The C4–C5 spin correlation in vinylene carbonate from density matrices under an energy cap

Vinylene carbonate, C₃H₂O₃, is the planar ring O–C(O)–O–CH–CH, numbered 1 to 5 in that order, with O6 on C2. The ring atoms lie on a circle in the yz plane, with z pointing from its centre to C2 and numbers increasing from +z towards +y, and outside bonds are radial. Its bonds, and their symmetric copies, are O1–C2 = 1.37, O3–C4 = 1.36, C4–C5 = 1.35, C2–O6 = 1.19 and C–H = 1.09 Å. Ĥ is the Coulomb Hamiltonian of 8 π electrons (36 more are frozen) in 6 orbitals: π₁² π₂² π₃² π₄² of Hartree–Fock (RHF) in cc-pVDZ, and the 2 virtual π combinations closest to the STO-3G space. Its rounded integrals define a finite-basis problem, not the continuum one. Energies are in mEh, with totals counted from E(RHF) = −339.356 Eh. The Fock levels are π₁ −727 (28% each on O1 and O3), π₂ −592 (46% each on O1 and O3), π₃ −533 (57% on O6), π₄ −362 (33% each on C4 and C5), π₅ 250 (46% each on C4 and C5) and π₆ 259 (60% on C2). Percentages are uncertified weights of orbitals on atoms and, below, of vectors in excitations i → a of the RHF determinant (only the largest are listed).

ψ is the lowest of 57 ¹A₁ states (in C₂v), and A is the C4–C5 spin correlation, the scalar product of the π spins on the two atoms. Operators are projected on these states. Atomic orbitals are the valence STO-3G functions, projected on the active orbitals and Löwdin-orthogonalized. Enclose ⟨A⟩ in ψ by semidefinite programs over the 204 elements of the one- and two-electron density matrices, given the electron number N, the spin S and an upper bound U on the energy. Bounds are rounded outwards. Widths are taken from the printed bounds; other table entries, intermediate steps and diagnostics use unrounded values.

On the ¹A₁ states, verified factorizations give A₋ = −0.75 ≤ A ≤ A₊ = 0.25. Every state has ⟨O†O⟩ ≥ 0 for O ~ aa (D), a†a† (Q) and a†a (G), and ⟨O†O + OO†⟩ ≥ 0 for aaa (T1) and a†aa (T2). For O ~ a†a that keep its spin and spatial symmetry, the eigenstate ψ also obeys 7 Brillouin equations ⟨[Ĥ, O]⟩ = 0 (B) and, being the lowest, stability, ⟨[O†, [Ĥ, O]]⟩ ≥ 0 (St). So ⟨A⟩ lies between the extremes of A over all density matrices that pass these tests and have ⟨Ĥ⟩ ≤ U; no gap is needed. With U = −49.69, from full CI, verified dual solutions give these intervals, whose widths are in units of 0.119, the distance from RHF's −0.317 to the uncertified true −0.436:
conditions | largest block | seconds | energy ≥ | ⟨A⟩ | width
D and occupations ≤ 2 | 13 | 0.080 | −2813 | [−3.76, 2.26] | 51
DQ | 13 | 0.11 | −67 | [−0.56, −0.31] | 2.1
DQG | 20 | 0.20 | −51.0 | [−0.467, −0.402] | 0.55
DQG + B | 20 | 0.20 | −51.0 | [−0.461, −0.407] | 0.45
DQG + T1 + T2 | 112 | 2.2 | −49.716 | [−0.4407, −0.4318] | 0.075
DQG + T1 + T2 + B | 112 | 2.3 | −49.716 | [−0.4400, −0.4325] | 0.063

B removes 17% of the DQG width. It cannot raise the energy bound, since the relaxed set is closed under orbital rotations. T1 and T2 take the distance from that bound to U from 1.31 to 0.026, for which a square-root law predicts a width of 0.065×√(0.026/1.31) ≈ 0.0092; it is 0.0089. Keeping occupations between 0 and 2, DQG + B gives [−0.464, −0.402] without D, [−0.52, −0.32] without Q and [−0.54, −0.33] without G.

On states of this N and S, with the squares O†O sorted by O's spin, the DQG certificates read, with rounded multipliers, A + 0.467 ⪰ 0.0122(U − Ĥ) + squares, whose mean in ψ includes 47% from singlet G, 20% from triplet G and 13% from triplet Q; and −0.402 − A ⪰ 0.0127(U − Ĥ) + squares, whose mean in ψ includes 42% from singlet G, 19% from singlet Q and 16% from triplet G. DQG's extreme one-electron density matrices (uncertified) differ most in:
element | at the minimum | in ψ | at the maximum
π₂–π₅ | −0.026 | 0.003 | 0.042
π₅ | 0.101 | 0.072 | 0.054
π₄ | 1.914 | 1.936 | 1.952
π₄–π₆ | 0.023 | 0.020 | 0.001
The minimum has |⟨[Ĥ, O]⟩| = 34 for the rotation of π₂ into π₅, and a violated doublet T2 condition, led by a†(π₆) a(π₅) a(π₄). The maximum has |⟨[Ĥ, O]⟩| = 35 for the rotation of π₂ into π₅, and a violated doublet T2 condition, led by a†(π₆) a(π₅) a(π₄).

Looser caps give these intervals, beside the extremes over genuine states under the same cap:
cap U | all ¹A₁ states (uncertified) | DQG | DQG + B | DQG + B + St
none | – | [A₋, A₊] | [A₋, A₊] | [−0.75, 0.25]
0 (RHF) | [−0.62, −0.23] | [−0.62, −0.22] | [−0.58, −0.24] | [−0.58, −0.26]
−48.3 (CISD) | [−0.469, −0.403] | [−0.480, −0.387] | [−0.473, −0.394] | [−0.473, −0.394]
−49.69 (full CI) | [−0.4393, −0.4332] | [−0.467, −0.402] | [−0.461, −0.407] | [−0.461, −0.407]

The RHF value, −0.31728, is first excluded by DQG, and DQG + T1 + T2 + B proves that correlation in this space lowers ⟨A⟩ by 0.1152 to 0.1228. ⟨A⟩ is negative, as DQ is the first to prove. Since separable states of two orbitals cannot go below −1/4, these two are entangled.